Spectral gap of a quantum graph with 13 vertices and 18 wires

The wires are AJ, DG of length 1; AB, AE, CD, CE, DK, FL, GI, GJ, IJ, IM of length 2; FH, HJ of length 3; BC, BH, EF, EG of length 4. The Hamiltonian is −d²/dx², with ψ continuous and outgoing slopes that add up to zero at each vertex, so λ₁ = 0. Bound the gap λ₂. How far does it fall when a wire is cut at its midpoint?

Bounds are rounded outwards (lower ones down, upper ones up). Percentages and ratios come from the printed bounds.

Cutting DK, FL or IM disconnects the graph, so rearrangement compares it only with an interval of the same length 44 (Nicaise): λ₂ ≥ π²/1936 ≥ 0.00509.

From above, take ψ linear on each wire, with A = −1, B = 0, C = −2, D = −4, E = 0, F = 9, G = −4, H = 4, I = −5, J = −2, K = −5, L = 11, M = −6.

wire | ℓ | ∫ψ′² | ∫ψ | ∫ψ²
AB | 2 | 1/2 | −1 | 2/3
AE | 2 | 1/2 | −1 | 2/3
AJ | 1 | 1 | −3/2 | 7/3
BC | 4 | 1 | −4 | 16/3
BH | 4 | 4 | 8 | 64/3
CD | 2 | 2 | −6 | 56/3
CE | 2 | 2 | −2 | 8/3
DG | 1 | 0 | −4 | 16
DK | 2 | 1/2 | −9 | 122/3
EF | 4 | 81/4 | 18 | 108
EG | 4 | 4 | −8 | 64/3
FH | 3 | 25/3 | 39/2 | 133
FL | 2 | 2 | 20 | 602/3
GI | 2 | 1/2 | −9 | 122/3
GJ | 2 | 2 | −6 | 56/3
HJ | 3 | 12 | 3 | 12
IJ | 2 | 9/2 | −7 | 26
IM | 2 | 1/2 | −11 | 182/3
all | 44 | 787/12 | −1 | 2188/3

With its mean removed, λ₂ ≤ (787/12)/(2188/3 − (−1)²/44) = 8657/96269 ≤ 0.08993.

On all such functions, ∫ψ′² − 0.087∫ψ² has the diagonal (1.855, 0.71, 1.018, 1.855, 1.152, 0.8223, 1.989, 0.6267, 1.326, 2.101, 0.442, 0.442, 0.442) and the off-diagonals −1.0145 for ℓ = 1, −0.529 for ℓ = 2, −0.3768 for ℓ = 3 and −0.308 for ℓ = 4. Of its pivots 1.86, 0.559, 0.848, 1.53, 0.423, 0.598, 0.289, −2.16, 1.23, 4.75, 0.260, 0.064, 0.049, one is negative, so these functions' gap exceeds 0.087. The rest of a general ψ vanishes at the vertices, adds its energy without a cross term, and costs at least π²/16. By Cauchy–Schwarz, 1/λ₂ ≤ 1/0.087 + 16/π², so λ₂ ≥ 0.07624. Dividing the wires into equal elements, the same two arguments give:

length | nodes | lower | upper | width/upper | time
1 | 39 | 0.08486 | 0.08560 | 0.86% | 2 ms
1/2 | 83 | 0.08496 | 0.08515 | 0.22% | 5 ms
1/4 | 171 | 0.084987 | 0.085033 | 0.054% | 20 ms
1/8 | 347 | 0.084993 | 0.085005 | 0.014% | 90 ms

On a wire of length ℓ, a solution of energy k² is fixed by its end values, which allows an exact count. The number of levels below k² is Σ⌊kℓ/π⌋ plus the number of negative Gaussian pivots of the vertex matrix with diagonal Σ cot kℓ and off-diagonals −1/sin kℓ.

Here every kℓ is below π, so only the pivots count.

k | pivots, A to M | count
0.29153 | 6.36, 1.85, 2.82, 5.20, 1.27, 1.85, −0.254, 48.8, 4.11, 13.2, 0.859, 0.182, 0.00051 | 1
0.29154 | 6.36, 1.85, 2.82, 5.20, 1.27, 1.85, −0.256, 48.4, 4.11, 13.2, 0.859, 0.182, −4.1×10⁻⁵ | 2

The count alone gives 0.0849897 ≤ λ₂ ≤ 0.0849956, and its lower bound is 17 times the first one. The elements' best lower bound is sharper, so in all 0.084993 ≤ λ₂ ≤ 0.0849956.

A cut only removes a constraint, so it cannot raise λ₂. The same count is repeated for each wire that lies on a loop.

cut | trial ψ at its vertices | new λ₂ ≥ | new λ₂ ≤ | change of midpoint
EF | 0, 9 | 0.038912 | 0.038914 | −54%
HJ | 4, −2 | 0.052191 | 0.052192 | −39%
FH | 9, 4 | 0.043773 | 0.043774 | −48%
BH | 0, 4 | 0.065135 | 0.065136 | −23%
EG | 0, −4 | 0.075007 | 0.075009 | −12%
IJ | −5, −2 | 0.067778 | 0.067779 | −20%
BC | 0, −2 | 0.075271 | 0.075272 | −11%
CD | −2, −4 | 0.070660 | 0.070661 | −17%
CE | −2, 0 | 0.073164 | 0.073165 | −14%
GJ | −4, −2 | 0.077555 | 0.077556 | −8.8%
AB | −1, 0 | 0.077686 | 0.077687 | −8.6%
AE | −1, 0 | 0.082692 | 0.082693 | −2.7%
AJ | −1, −2 | 0.076421 | 0.076422 | −10%
GI | −4, −5 | 0.083045 | 0.083047 | −2.3%
DG | −4, −4 | 0.065336 | 0.065337 | −23%

Among these, the largest fall is 54%, for EF.